N-representability conditions along a potential curve: starting from one C=C bond and one C–H σ bond of the molecule C=NC(=C)Cl

We compare three geometries.
A. The molecule C₃H₄ClN (SMILES C=NC(=C)Cl, with its heavy atoms numbered from the left). Bond lengths in Å: C3–C4 1.33; C4–H8 1.07.
B. The molecule C₃H₄ClN, with its C3–C4 bond stretched from 1.33 to 1.50 Å. Bond lengths in Å: C4–H8 1.07.
C. The molecule C₃H₄ClN, with its C3–C4 bond stretched from 1.33 to 1.80 Å. Bond lengths in Å: C4–H8 1.08.

We keep 6 electrons in 6 atom-centred combinations of RHF/6-31G orbitals, and freeze the other 40. They are 1 = sp(C4→H8), 2 = s(H8), 3 = sp(C3→C4), 4 = sp(C4→C3), 5 = p(C3), 6 = p(C4).

H = Σ h_pq E_pq + ½ Σ (pq|rs)(E_pq E_rs − δ_qr E_ps), where E_pq = a_p†a_q + b_p†b_q, and a and b annihilate up and down electrons. Our bounds are for this finite model, defined by these rounded integrals, with h_pq = h_qp, (pq|rs) = (qp|rs) = (rs|pq) and all others zero. Repulsion integrals under 8 were replaced by their mean field. All energies are in millihartree. H leaves out the nuclear repulsion and the frozen electrons' energy, which change with the geometry, so only the gaps can be compared between geometries. Each integral is given at A/B/C.
h11 = −2866/−2769/−2651, h22 = −2099/−2065/−2012, h33 = −2750/−2627/−2427, h44 = −2948/−2850/−2649, h55 = −2306/−2180/−1996, h66 = −2601/−2502/−2367, h12 = −412/−414/−435, h13 = −26/−31/−23, h14 = −108/−131/−125, h23 = −68/−55/−35, h24 = −94/−68/−40, h34 = −654/−474/−279, h56 = −127/−82/−35
(11|11) = 805/809/812, (11|22) = 499/501/502, (11|33) = 407/372/322, (11|44) = 652/635/608, (11|55) = 316/291/255, (11|66) = 597/584/567, (22|22) = 823/825/825, (22|33) = 270/254/229, (22|44) = 372/367/358, (22|55) = 230/216/195, (22|66) = 371/366/358, (33|33) = 861/831/773, (33|44) = 553/504/428, (33|55) = 634/610/573, (33|66) = 404/372/326, (44|44) = 824/789/718, (44|55) = 404/370/320, (44|66) = 602/576/537, (55|55) = 619/597/570, (55|66) = 328/304/268, (66|66) = 581/559/530
(12|12) = 14/13/13, (13|13) = 10/0/0, (14|14) = 64/62/60, (16|16) = 66/66/66, (24|24) = 0/8/8, (34|34) = 15/13/10, (35|35) = 81/78/73, (46|46) = 70/62/50
(11|13) = 30/24/13, (11|14) = 25/21/13, (11|24) = 9/0/0, (11|34) = 0/−12/−17, (11|56) = −15/−16/−16, (22|12) = 23/22/21, (22|13) = 20/16/10, (22|14) = 22/15/0, (22|24) = −25/−29/−32, (33|12) = −9/−8/0, (33|13) = −41/−30/−17, (33|14) = 10/16/20, (33|23) = −8/0/0, (33|24) = 20/19/17, (33|34) = 24/16/0, (33|56) = 0/−9/−10, (44|12) = −25/−22/−17, (44|14) = 12/19/24, (44|24) = 30/29/27, (44|34) = 25/14/0, (44|56) = 0/0/−9, (55|13) = −28/−20/−12, (55|14) = 10/13/15, (55|24) = 13/12/11, (55|56) = −11/−13/−13, (66|12) = −11/−9/0, (66|13) = 13/11/0, (66|14) = 9/8/0, (66|24) = 16/15/13, (66|56) = −9/−10/−11
(14|24) = −8/0/0, (16|35) = 9/8/0, (16|46) = 35/32/26, (35|46) = 23/20/14

We want one set of conditions that bounds the energy E of the lowest singlet well at all three geometries. Which are needed where? The variational 2-RDM (two-electron reduced density matrix) lower bound, or bootstrap, is a semidefinite program. Its unknowns are the one- and two-body moments (expectation values), and it minimizes ⟨H⟩ under conditions that the true state meets. The moments that it finds, the minimizer, need not be those of any state. They can be taken real, and averaged over spin rotations and the changes of orbitals' signs that leave H unchanged. We start with the sum rules ⟨N⟩ = 6, ⟨E_pq N⟩ = 6⟨E_pq⟩ and ⟨S²⟩ = 0, and with ⟨O†O⟩ ≥ 0 for every O that removes two electrons (the P condition), adds two (Q) or moves one (G). At each step we try further conditions, going on to larger ones, up to a limit, if none gains much. We shortlist them by their results, and from that list keep the cheapest that lowers the largest gap at least three quarters as much as the best.

For orbital 1, say, α1 = a1†a1, β1 = b1†b1, α1′ = 1 − α1, n1 = E11, q1 = n1 − 1, S1 is its spin, and s1 projects on single occupation. Numbers are computed in floating point unless they are called proved. Proved bounds are rounded outwards. Unproved energies and gains can be off by 1 in their last digit, as we round them so that they add up. Working uses the printed numbers, an expectation value given without working uses the unrounded moments, and a 0 may be a small number rounded.

The upper bounds come from trial states. Their main configurations are given as the number of electrons in each orbital, with their weights rounded down.
At A, the lowest singlet eigenvector is at −11162.514, with 111111 21.4%, 201111 10.4%, 112011 9.1%, 110211 7.7%, 111120 5.7%, 021111 5.2%.
At B, the lowest singlet eigenvector is at −10515.399, with 111111 23.4%, 201111 11.2%, 112011 9.3%, 110211 7.5%, 021111 5.8%, 111120 5.3%.
At C, the lowest singlet eigenvector is at −9684.825, with 111111 27.4%, 201111 13.0%, 112011 9.6%, 021111 6.8%, 110211 6.4%, 202011 5.3%.

Step 1. P, Q and G leave gaps of 4.623, 5.746 and 8.280.

We look at A. We show a few of the moments, rounded, in units of 10⁻⁴. We mostly pick ones that differ a lot from the trial state's, or that a test below depends on.
moment | meaning | trial state | minimizer
S1·S2 | spin correlation of sp(C4→H8) and s(H8) | −4285 | −4351
S1·S5 | spin correlation of sp(C4→H8) and p(C3) | −200 | −267
S1·S6 | spin correlation of sp(C4→H8) and p(C4) | 187 | 260
S2·S5 | spin correlation of s(H8) and p(C3) | 188 | 255
S2·S6 | spin correlation of s(H8) and p(C4) | −201 | −273
E41 | an electron from sp(C4→H8) to sp(C4→C3) | −272 | −274
E61E64 | electrons from sp(C4→H8) to p(C4) and from sp(C4→C3) to p(C4) | −22 | −78
Against the trial state, the minimizer changes the terms of H that move no electrons by −8.17. Among the others, it saves most on moving an electron from sp(C4→H8) to sp(C4→C3) (−0.88), then two electrons from sp(C4→H8) and sp(C4→C3) to p(C4) (−0.39), then a pair from sp(C4→H8) to sp(C4→C3) (−0.29).

To find the numbered tests, we scan thousands of simple inequalities at the minimizer, and pick a few that it breaks, favouring short ones with a large estimated gain.

Erdahl's T2 condition is ⟨O†O + OO†⟩ ≥ 0 for any sum O of products of a creator followed by two annihilators. The three-body terms cancel.
(1) This tests the amplitude for moving two electrons from s(H8) to sp(C4→H8) and sp(C3→C4) with the T2 operators u = b1†a1a2, v = b2†a1a3 and w = b5†a2a5, writing (u,v) for ⟨u†v + vu†⟩.
(u,u) = ⟨α1β1′α2 + α1′β1α2′⟩ = ⟨½ s1 + ⅔ S1·S2⟩ = ½(5813) + ⅔(−4351) ≈ 5.8
(v,v) = ⟨α1β2′α3 + α1′β2α3′⟩ = ⟨¼ − ¼ q1q2 + ¼ q1q3 − ¼ q2q3 + ⅓ S1·S2 + ⅓ S1·S3 + ⅓ S2·S3⟩ = 2500 − ¼(−4180) + ¼(193) − ¼(−199) + ⅓(−4351) + ⅓(−106) + ⅓(110) = 2194
(w,w) = ⟨α2α5β5′ + α2′α5′β5⟩ = ⟨½ s5 + ⅔ S2·S5⟩ = ½(6731) + ⅔(255) = 3535.5
(u,v) = ⟨−a3†b1†b2a2⟩ = ⟨−½ E12E32⟩ = −½(189) = −94.5
(u,w) = ⟨a1†b5†b1a5⟩ = ⟨−⅔ S1·S5⟩ = −⅔(−267) = 178
(v,w) = 0
For O = 20u + v − w, (O,O) = 400(5.8) + 2194 + 3535.5 + 40(−94.5) − 40(178) − 2(0) = −2850.5, which is impossible. The trial state gives 2678. Mixing in 2850.5/5528.5 ≈ 52% of the trial state would repair it, so alone it can close at most that much of the gap.

We look at B.
moment | meaning | trial state | minimizer
S1·S2 | spin correlation of sp(C4→H8) and s(H8) | −4290 | −4363
S1·S5 | spin correlation of sp(C4→H8) and p(C3) | −222 | −316
S1·S6 | spin correlation of sp(C4→H8) and p(C4) | 207 | 307
S2·S6 | spin correlation of s(H8) and p(C4) | −223 | −323
E41 | an electron from sp(C4→H8) to sp(C4→C3) | −9 | −11
Against the trial state, the minimizer changes the terms of H that move no electrons by −10.58. Among the others, it saves most on moving an electron from sp(C4→H8) to sp(C4→C3) (−0.98), then a pair from sp(C4→H8) to sp(C4→C3) (−0.49), then two electrons from sp(C4→H8) and sp(C4→C3) to p(C4) (−0.35).

(2) An odd number of electrons in sp(C4→H8), s(H8) and p(C3) leaves a net spin. With Y = q1 + q2 − q5 and T = S1 + S2 + S5, Y + 2Tz is odd, so its square is at least 1, and averaging over rotations gives 3Y² + 4T² ≥ 3.
⟨Y²⟩ = ⟨3 − s1 − s2 − s5 + 2 q1q2 − 2 q1q5 − 2 q2q5⟩ = 30000 − 5822 − 5830 − 7068 + 2(−4170) − 2(188) − 2(−185) = 2934
⟨T²⟩ = ⟨¾ s1 + ¾ s2 + ¾ s5 + 2 S1·S2 + 2 S1·S5 + 2 S2·S5⟩ = ¾(5822) + ¾(5830) + ¾(7068) + 2(−4363) + 2(−316) + 2(294) = 5270
⟨3Y² + 4T² − 3⟩ = 3(2934) + 4(5270) − 30000 = −118, which is impossible. The trial state gives 101.

We look at C.
moment | meaning | trial state | minimizer
s5 | p(C3) singly occupied | 7563 | 7685
S1·S2 | spin correlation of sp(C4→H8) and s(H8) | −4274 | −4360
S1·S6 | spin correlation of sp(C4→H8) and p(C4) | 241 | 380
S2·S6 | spin correlation of s(H8) and p(C4) | −258 | −408
E41 | an electron from sp(C4→H8) to sp(C4→C3) | 312 | 302
Against the trial state, the minimizer changes the terms of H that move no electrons by −14.27. Among the others, it saves most on moving an electron from sp(C4→H8) to sp(C4→C3) (−1.30), then a pair from sp(C4→H8) to sp(C4→C3) (−0.60).

T1 is like T2, but for products of three annihilators.
(3) This tests the amplitude for moving two electrons from sp(C3→C4) and sp(C4→C3) to p(C3) and p(C4) with the T1 operators u = a5b5a6 and v = a3a4b5.
(u,u) = ⟨α5β5α6 + α5′β5′α6′⟩ = ⟨½ − ½ s5 + ½ q5q6⟩ = 5000 − ½(7685) + ½(−2315) = 0
(v,v) = ⟨α3α4β5 + α3′α4′β5′⟩ = ⟨¼ + ¼ q3q4 + ¼ q3q5 + ¼ q4q5 + ⅓ S3·S4 − ⅓ S3·S5 − ⅓ S4·S5⟩ = 2500 + ¼(−3835) + ¼(−769) + ¼(768) + ⅓(−4534) − ⅓(543) − ⅓(−638) ≈ 61
(u,v) = ⟨−a5†a6†a4a3⟩ = ⟨−⅙ E53E64 + ⅙ E63E54⟩ = −⅙(206) + ⅙(379) ≈ 28.8
For O = 2u − v, (O,O) = 4(0) + 61 − 4(28.8) ≈ −54, which is impossible. The trial state gives 14.2. So alone it can close at most 54/68.2 ≈ 79% of the gap.

(4) This tests the spins and occupations of sp(C4→H8), s(H8) and p(C3) with the T2 operators u = b1†a1a2 and v = b5†a2a5.
(u,u) = ⟨α1β1′α2 + α1′β1α2′⟩ = ⟨½ s1 + ⅔ S1·S2⟩ = ½(5824) + ⅔(−4360) ≈ 5.3
(v,v) = ⟨α2α5β5′ + α2′α5′β5⟩ = ⟨½ s5 + ⅔ S2·S5⟩ = ½(7685) + ⅔(354) = 4078.5
(u,v) = ⟨a1†b5†b1a5⟩ = ⟨−⅔ S1·S5⟩ = −⅔(−397) ≈ 265
For O = 16u − v, (O,O) = 256(5.3) + 4078.5 − 32(265) ≈ −3045, which is impossible. The trial state gives 3081.

T2′ extends T2 by letting each of its two squares add its own single annihilators, on any of the same orbitals, to O. Braces limit O to some orbitals. Three sets in braces give the orbitals for each of O's three factors. Doublet or quartet limits O to that spin. We can ask that a few orbitals have a positive reduced density matrix, with only the electron numbers and spins that the other orbitals can complete. Its higher moments are new unknowns, shared with any other condition on those orbitals.
A condition's cost is its number of Lagrange multipliers: one for an equation or inequality, and r(r + 1)/2 for each spin block with r rows, which makes 2034 for P, Q and G. Its gain is the rise in the bound when we add it and solve again.
To search for good orbitals for a type of condition, we estimate the gains of many choices at one geometry, solve with up to three of the most promising, and list the best at that geometry. Other candidates may just take the orbitals of a numbered test. In all we solve with 26 conditions, and list 12.
condition | cost | gain at A | gain at B | gain at C | largest gap
(1) alone | 1 | 0.213 | 0.157 | 0.001 | 8.279
(3) alone | 1 | 0.062 | 0.111 | 0.179 | 8.101
(4) with any coefficients | 3 | 0.040 | 0.300 | 0.348 | 7.932
quartet T2 on {1,2} | 3 | 0.000 | 0.000 | 0.000 | 8.280
T1 on {5}{3,5}{4,6} | 24 | 0.108 | 0.322 | 0.416 | 7.864
quartet T2 on {1,2}†{1,5,6}{2,5,6} | 78 | 0.368 | 0.758 | 0.624 | 7.656
T2 on {2,3,4}†{5,6}{5,6} | 84 | 0.184 | 0.345 | 0.680 | 7.600
density matrix of {1,2,5} | 105 | 0.354 | 0.830 | 0.810 | 7.470
T2′ on {5,6}†{1}{1,2} | 108 | 0.240 | 0.357 | 0.201 | 8.079
T2 on {1,2}†{1,2}{5,6} | 172 | 0.460 | 0.866 | 0.736 | 7.544
T1 on {1,2,3,4} | 220 | 1.208 | 1.382 | 1.768 | 6.512
T2′ on {2,3,4}†{5,6}{5,6} | 259 | 0.189 | 0.357 | 0.714 | 7.566
We keep T1 on {1,2,3,4}, and the gaps become 3.415, 4.364 and 6.512.

Step 2. The largest gap is at C.
moment | meaning | trial state | minimizer
S1·S2 | spin correlation of sp(C4→H8) and s(H8) | −4274 | −4331
S1·S5 | spin correlation of sp(C4→H8) and p(C3) | −260 | −335
S1·S6 | spin correlation of sp(C4→H8) and p(C4) | 241 | 330
E41 | an electron from sp(C4→H8) to sp(C4→C3) | 312 | 323
E41² | a pair from sp(C4→H8) to sp(C4→C3) | −61 | −156

(5) This tests the amplitude for moving two electrons from sp(C4→H8) and p(C3) to s(H8) and p(C4) with the T2 operators u = b1†a1a2, v = b6†a1a5 and w = b6†a2a6.
(u,u) = ⟨α1β1′α2 + α1′β1α2′⟩ = ⟨½ s1 + ⅔ S1·S2⟩ = 6
(v,v) = ⟨α1α5β6′ + α1′α5′β6⟩ = ⟨¼ + ¼ q1q5 − ¼ q1q6 − ¼ q5q6 + ⅓ S1·S5 + ⅓ S1·S6 + ⅓ S5·S6⟩ = 1251
(w,w) = ⟨α2α6β6′ + α2′α6′β6⟩ = ⟨½ s6 + ⅔ S2·S6⟩ = 3599
(u,v) = ⟨−a2†b6†b1a5⟩ = ⟨−⅙ E21E65 − ⅓ E61E25⟩ = −97
(u,w) = ⟨a1†b6†b1a6⟩ = ⟨−⅔ S1·S6⟩ = −220
(v,w) = ⟨a2†a6†a5a1⟩ = ⟨⅙ E21E65 − ⅙ E61E25⟩ = 2002
For O = 8u − v + w, (O,O) = 64(6) + 1251 + 3599 − 16(−97) + 16(−220) − 2(2002) = −738, which is impossible. The trial state gives 729. So alone it can close at most 738/1467 ≈ 50% of the gap.

(6) This tests the amplitude for moving two electrons from sp(C4→H8) and p(C3) to s(H8) and p(C4) with the T1 operators u = a1a2b6, v = b1a2a6 and w = a1b1a5.
(u,u) = ⟨α1α2β6 + α1′α2′β6′⟩ = ⟨¼ + ¼ q1q2 + ¼ q1q6 + ¼ q2q6 + ⅓ S1·S2 − ⅓ S1·S6 − ⅓ S2·S6⟩ = −4, which is already impossible
(v,v) = ⟨β1α2α6 + β1′α2′α6′⟩ = ⟨¼ + ¼ q1q2 + ¼ q1q6 + ¼ q2q6 − ⅓ S1·S2 − ⅓ S1·S6 + ⅓ S2·S6⟩ = 2670
(w,w) = ⟨α1β1α5 + α1′β1′α5′⟩ = ⟨½ − ½ s1 + ½ q1q5⟩ = 2170
(u,v) = ⟨−a1†b6†b1a6⟩ = ⟨⅔ S1·S6⟩ = 220
(u,w) = ⟨−a2†b6†b1a5⟩ = ⟨−⅙ E21E65 − ⅓ E61E25⟩ = −97
(v,w) = ⟨−a2†a6†a5a1⟩ = ⟨−⅙ E21E65 + ⅙ E61E25⟩ = −2002
For O = 15u − 2v − w, (O,O) = 225(−4) + 4(2670) + 2170 − 60(220) − 30(−97) + 4(−2002) = −6348, which is impossible. The trial state gives 1876.

We solve with 31 conditions, and list 12. From a long list like this one we also drop some at random, but never the best of all at that geometry.
condition | cost | gain at A | gain at B | gain at C | largest gap
(5) alone | 1 | 0.055 | 0.198 | 0.194 | 6.318
(6) with any coefficients | 6 | 0.166 | 0.464 | 0.518 | 5.994
T2 on {1,2} | 39 | 0.000 | 0.000 | 0.000 | 6.512
quartet T2 on {1,2,5} | 45 | 0.059 | 0.192 | 0.156 | 6.356
T2 on {1,6}†{1,6}{2,5} | 172 | 0.119 | 0.233 | 0.197 | 6.315
T1 on {1,5}{1,2,6}{2,5,6} | 181 | 0.660 | 1.025 | 0.832 | 5.680
T1 on {4,5}{3,4,6}{3,5,6} | 181 | 0.243 | 0.595 | 0.933 | 5.579
T1 on {1,2,5,6} | 220 | 0.664 | 1.026 | 0.854 | 5.658
T2′ on {1,2}†{1,6}{2,6} | 231 | 0.136 | 0.261 | 0.342 | 6.170
T2′ on {3,5,6}†{3,5}{4,6} | 606 | 0.103 | 0.225 | 0.559 | 5.953
quartet T2 on {1,2,3,4,5,6}†{3,5,6}{4,5,6} | 666 | 0.380 | 0.640 | 1.200 | 5.312
T1 on {4,6}{2,3,5}{1,4,5,6} | 686 | 1.066 | 1.307 | 1.769 | 4.743
We keep T1 on {4,6}{2,3,5}{1,4,5,6}, and the gaps become 2.349, 3.057 and 4.743.

Step 3. The largest gap is at C.
moment | meaning | trial state | minimizer
S1·S5 | spin correlation of sp(C4→H8) and p(C3) | −260 | −330
S1·S6 | spin correlation of sp(C4→H8) and p(C4) | 241 | 310
S2·S6 | spin correlation of s(H8) and p(C4) | −258 | −331
E41 | an electron from sp(C4→H8) to sp(C4→C3) | 312 | 358
E61² | a pair from sp(C4→H8) to p(C4) | −46 | −148

We solve with 25 conditions, and list 10.
condition | cost | gain at A | gain at B | gain at C | largest gap
quartet T2 on {3,4,5,6} | 300 | 0.000 | 0.044 | 0.229 | 4.514
T2 on {1,2,6} | 423 | 0.030 | 0.073 | 0.063 | 4.680
T1 on {1,5}{1,2,4,6}{1,2,4,6} | 451 | 0.421 | 0.456 | 0.451 | 4.292
T2 on {1,3,4,5}†{5,6}{3,5,6} | 606 | 0.000 | 0.018 | 0.182 | 4.561
T2′ on {5,6}†{1,2}{1,3,4} | 650 | 0.107 | 0.100 | 0.036 | 4.707
T2′ on {1,4,6}†{1,6}{3,5} | 673 | 0.001 | 0.025 | 0.256 | 4.487
density matrix of {1,2,4,6} | 860 | 0.797 | 0.922 | 1.298 | 3.445
T1 on {1,3,4,5,6} | 875 | 0.166 | 0.324 | 0.796 | 3.947
quartet T2 on {2,3,4,5,6} | 1275 | 0.157 | 0.327 | 0.781 | 3.962
T2 on {2,3,4,6}†{5,6}{3,4,5,6} | 1386 | 0.009 | 0.069 | 0.317 | 4.426
We keep the density matrix of {1,2,4,6}, and the gaps become 1.552, 2.135 and 3.445.

Step 4. The largest gap is at C.
moment | meaning | trial state | minimizer
q5 | excess electrons in p(C3) | 279 | 243
q3q5 | excess electrons in sp(C3→C4) times excess electrons in p(C3) | −712 | −790
S3·S4 | spin correlation of sp(C3→C4) and sp(C4→C3) | −4445 | −4503
E41 | an electron from sp(C4→H8) to sp(C4→C3) | 312 | 342
E53² | a pair from sp(C3→C4) to p(C3) | −185 | −222

(7) This tests the amplitude for moving two electrons from sp(C3→C4) and p(C3) to sp(C4→C3) and p(C4) with the T1 operators u = a3a4b5, v = b3a4a5 and w = a4b4a6.
(u,u) = ⟨α3α4β5 + α3′α4′β5′⟩ = ⟨¼ + ¼ q3q4 + ¼ q3q5 + ¼ q4q5 + ⅓ S3·S4 − ⅓ S3·S5 − ⅓ S4·S5⟩ = 53
(v,v) = ⟨β3α4α5 + β3′α4′α5′⟩ = ⟨¼ + ¼ q3q4 + ¼ q3q5 + ¼ q4q5 − ⅓ S3·S4 − ⅓ S3·S5 + ⅓ S4·S5⟩ = 2666
(w,w) = ⟨α4β4α6 + α4′β4′α6′⟩ = ⟨½ − ½ s4 + ½ q4q6⟩ = 1554
(u,v) = ⟨−a3†b5†b3a5⟩ = ⟨⅔ S3·S5⟩ = 345
(u,w) = ⟨a6†b4†b5a3⟩ = ⟨⅙ E43E65 + ⅓ E63E45⟩ = −90
(v,w) = ⟨−a6†b4†b3a5⟩ = ⟨−⅓ E43E65 − ⅙ E63E45⟩ = −1492
For O = 15u − 3v − 2w, (O,O) = 225(53) + 9(2666) + 4(1554) − 90(345) − 60(−90) + 12(−1492) = −1419, which is impossible. The trial state gives 1781.

We solve with 23 conditions, and list 12.
condition | cost | gain at A | gain at B | gain at C | largest gap
(7) with any coefficients | 6 | 0.000 | 0.012 | 0.043 | 3.402
T2 on {1,2,3,4}†{5,6}{5,6} | 146 | 0.014 | 0.063 | 0.187 | 3.258
T1 on {3,4,5,6} | 220 | 0.015 | 0.117 | 0.411 | 3.034
density matrix of {1,3,4,5} | 860 | 0.547 | 0.716 | 1.145 | 2.300
quartet T2 on {1,3,4,5,6} | 1275 | 0.145 | 0.268 | 0.800 | 2.645
T1 on {2,3,4}{4,5,6}{1,2,3,5,6} | 1602 | 0.380 | 0.525 | 1.065 | 2.380
T2 on {4,5,6}†{1,4,6}{3,4,5} | 1626 | 0.117 | 0.196 | 0.354 | 3.091
T2′ on {3,4,5,6}†{3,4}{2,4,5} | 1695 | 0.143 | 0.249 | 0.299 | 3.146
T2′ on {1,3,4,5}†{4,5}{3,5,6} | 1695 | 0.024 | 0.116 | 0.684 | 2.761
all of T1 | 2695 | 0.823 | 1.012 | 1.589 | 1.856
quartet T2 on {1,2,4,5,6}†{1,3,4,5,6}{2,3,4,5,6} | 2850 | 0.532 | 0.724 | 1.094 | 2.351
T2′ on {1,3,4,5,6}†{3,4,5}{3,5,6} | 3705 | 0.158 | 0.410 | 1.134 | 2.311
We keep all of T1, and the gaps become 0.729, 1.123 and 1.856.

Step 5. The largest gap is at C.
moment | meaning | trial state | minimizer
q3q5 | excess electrons in sp(C3→C4) times excess electrons in p(C3) | −712 | −789
q3q6 | excess electrons in sp(C3→C4) times excess electrons in p(C4) | 691 | 766
q4q5 | excess electrons in sp(C4→C3) times excess electrons in p(C3) | 688 | 764
E41 | an electron from sp(C4→H8) to sp(C4→C3) | 312 | 327
E65 | an electron from p(C3) to p(C4) | 8219 | 8228

We solve with 8 conditions, and list 6.
condition | cost | gain at A | gain at B | gain at C | largest gap
quartet T2 on {2,3,4,5,6}†{1,3,4,5,6}{2,3,4,5,6} | 2850 | 0.056 | 0.094 | 0.153 | 1.703
T2 on {1,2,3,4,5,6}†{5,6}{3,4,5,6} | 3093 | 0.000 | 0.023 | 0.122 | 1.734
T2′ on {2,3,4,5,6}†{3,4,5}{3,5,6} | 3705 | 0.000 | 0.037 | 0.173 | 1.683
T2′ on {1,2,3,4,5,6}†{5,6}{3,4,5,6} | 4035 | 0.002 | 0.060 | 0.220 | 1.636
quartet T2 | 4095 | 0.097 | 0.156 | 0.216 | 1.640
T2′ on {1,2,3,4,5,6}†{3,4,5}{2,3,5,6} | 10263 | 0.295 | 0.554 | 0.961 | 0.895
We keep T2′ on {1,2,3,4,5,6}†{3,4,5}{2,3,5,6}, and the gaps become 0.434, 0.569 and 0.895.

The non-parallelity error, the largest gap less the smallest, has gone from 3.657 to 0.461. For comparison, P, Q and G would leave 0.810, 1.239 and 2.189 with all of T1 at a cost of 2695, or 0.093, 0.183 and 0.469 with all of T2′ at a cost of 30201.

For the conditions that we kept, the Lagrange multipliers write H as a constant plus terms with nonnegative expectation values (a sum-of-squares certificate, too long to print). Rounding them and the trial states, checking in exact arithmetic and rounding the result outwards proves −11162.949 ≤ E(A) ≤ −11162.514, −10515.968 ≤ E(B) ≤ −10515.399 and −9685.720 ≤ E(C) ≤ −9684.824.
Evaluating the certificate in the trial state shows where the remaining gap at C is, rounded so as to add up: 0.004 in P, 0.011 in Q, 0.357 in G, 0.056 in the density matrix of {1,2,4,6}, 0.148 in all of T1 and 0.319 in T2′ on {1,2,3,4,5,6}†{3,4,5}{2,3,5,6}. The other conditions have under 0.001 each.